An exciton in a spherical nanocrystal

An electron (1) and a hole (2) have the mass ratio m₂/m₁ = 9. In excitonic units, without image forces, H = −0.45∇₁² − 0.05∇₂² − 1/r₁₂, in the continuum ball r < 0.25, with ψ = 0 at its wall. Enclose E, the lowest L = 0 level.

Bounds are rounded outwards (lower ones, floors and orbital energies down, and upper ones and Ritz values up). Gaps and differences come from the printed numbers.

With T₁ and T₂ the kinetic terms, 0.1T₁ + 0.005T₂ − 1/r₁₂ is hydrogen-like with 1/μ = 0.0905, so it's at least −μ/2 ≥ −5.6. The rest, with 0.9T₁ and 0.995T₂, has independent particles. Their orbitals, bounded by local energies and named as in hydrogen, put floors under the first levels. The last column is an estimate from above, from the largest basis below.
level | orbitals | their energies | floor | Ritz value
1 | 1s 1s | 63.9, 7.8 | 66.1 | 71.7
2 | 1s 2s | 63.9, 31.4 | 89.7 | 95.5
3 | 1s 3s | 63.9, 70.7 | 129.0 | 135.0
4 | 2p 2p | 130.8, 16.0 | 141.2 | 153.9
5 | 2p 3p | 130.8, 47.5 | 172.7 | 185.6
Given a floor ρ under level 2, Temple's inequality is E ≥ ⟨H⟩ − variance/(ρ − ⟨H⟩) for ⟨H⟩ < ρ. Lehmann's method optimizes it, and can use any later floor that exceeds the previous level's Ritz value, as at levels 2, 3, 4 and 5.

Let x₁, x₂ and x₁₂ be the distances in units of the radius. Trial functions are (1 − x₁)(1 − x₂) times a polynomial Q in them.
Q = 1 has, in the unit ball, ⟨−½∇₁²⟩ = 5, ⟨−½∇₂²⟩ = 5 and ⟨1/x₁₂⟩ = 25/14. In H these count 14.4, 1.6 and −4 times. So ⟨H⟩ ≈ 72.00 + 8.00 − 7.14, and E ≤ 72.9. With variance 1078, Temple subtracts 1078/16.84: E ≥ 8.8, which is weaker than level 1's floor.
Q = 5 + x₁ − x₁₂ has ⟨−½∇₁²⟩ = 106733/21334, ⟨−½∇₂²⟩ = 53438/10667 and ⟨1/x₁₂⟩ = 59686/32001. So ⟨H⟩ ≈ 72.04 + 8.02 − 7.46, and E ≤ 72.6. With variance 881.4, Temple subtracts 881.4/17.1: E ≥ 21.0, which is weaker than level 1's floor.
Q = 13 + 16x₁ + 11x₂ − 5x₁₂ − 13x₁² − 2x₁x₂ − 15x₂² − x₁x₁₂ + 3x₂x₁₂ + x₁₂² has ⟨−½∇₁²⟩ ≈ 4.94329, ⟨−½∇₂²⟩ ≈ 4.98783 and ⟨1/x₁₂⟩ ≈ 1.88574. So ⟨H⟩ ≈ 71.18 + 7.98 − 7.54, and E ≤ 71.7. With variance 8.404, Temple subtracts 8.404/18.08: E ≥ 71.1.

All Q up to a given degree, with gaps relative to ⟨1/r₁₂⟩ ≈ 7.55:
degree | functions | level whose floor is used | Lehmann lower | Ritz upper | relative gap | seconds, given the integrals
0 | 1 | 2 | 9 | 72.9 | 8.5 | 0.007
1 | 4 | 3 | 48 | 72.48 | 3.2 | 0.01
2 | 10 | 2 | 71.37 | 71.6201 | 0.033 | 0.02
3 | 20 | 3 | 71.572 | 71.6137 | 0.0055 | 0.02
4 | 35 | 5 | 71.61137 | 71.611716 | 4.6e-5 | 0.02
5 | 56 | 5 | 71.611607 | 71.6116707 | 8.4e-6 | 0.02
7 | 120 | 5 | 71.6116630 | 71.61166706 | 5.4e-7 | 0.04
9 | 220 | 5 | 71.61166627 | 71.61166696 | 9.1e-8 | 0.09
The first of these printed bounds to beat the floor 66.1 is at degree 2.

At degree 5, keeping only some powers of x₁₂, with the best Ritz value standing for E:
powers | functions | Lehmann | Ritz | E − Lehmann | Ritz − E
0 only | 21 | 71.38 | 71.73 | 0.23 | 0.12
0, 2, 4 | 34 | 71.47 | 71.626 | 0.14 | 0.014
0, 1 | 36 | 71.602 | 71.6149 | 0.0097 | 0.0032

The best function's kinetic energies are 71.18 and 7.985 (uncertified). First-order theory gives π²/0.125 − 1.78607/0.25 ≈ 71.813, which misses a correlation energy of 0.20. As the radius varies:
radius | lower | upper
0.15 | 207.219 | 207.220
0.2 | 114.240 | 114.241
0.25 | 71.611 | 71.612
0.3 | 48.675 | 48.676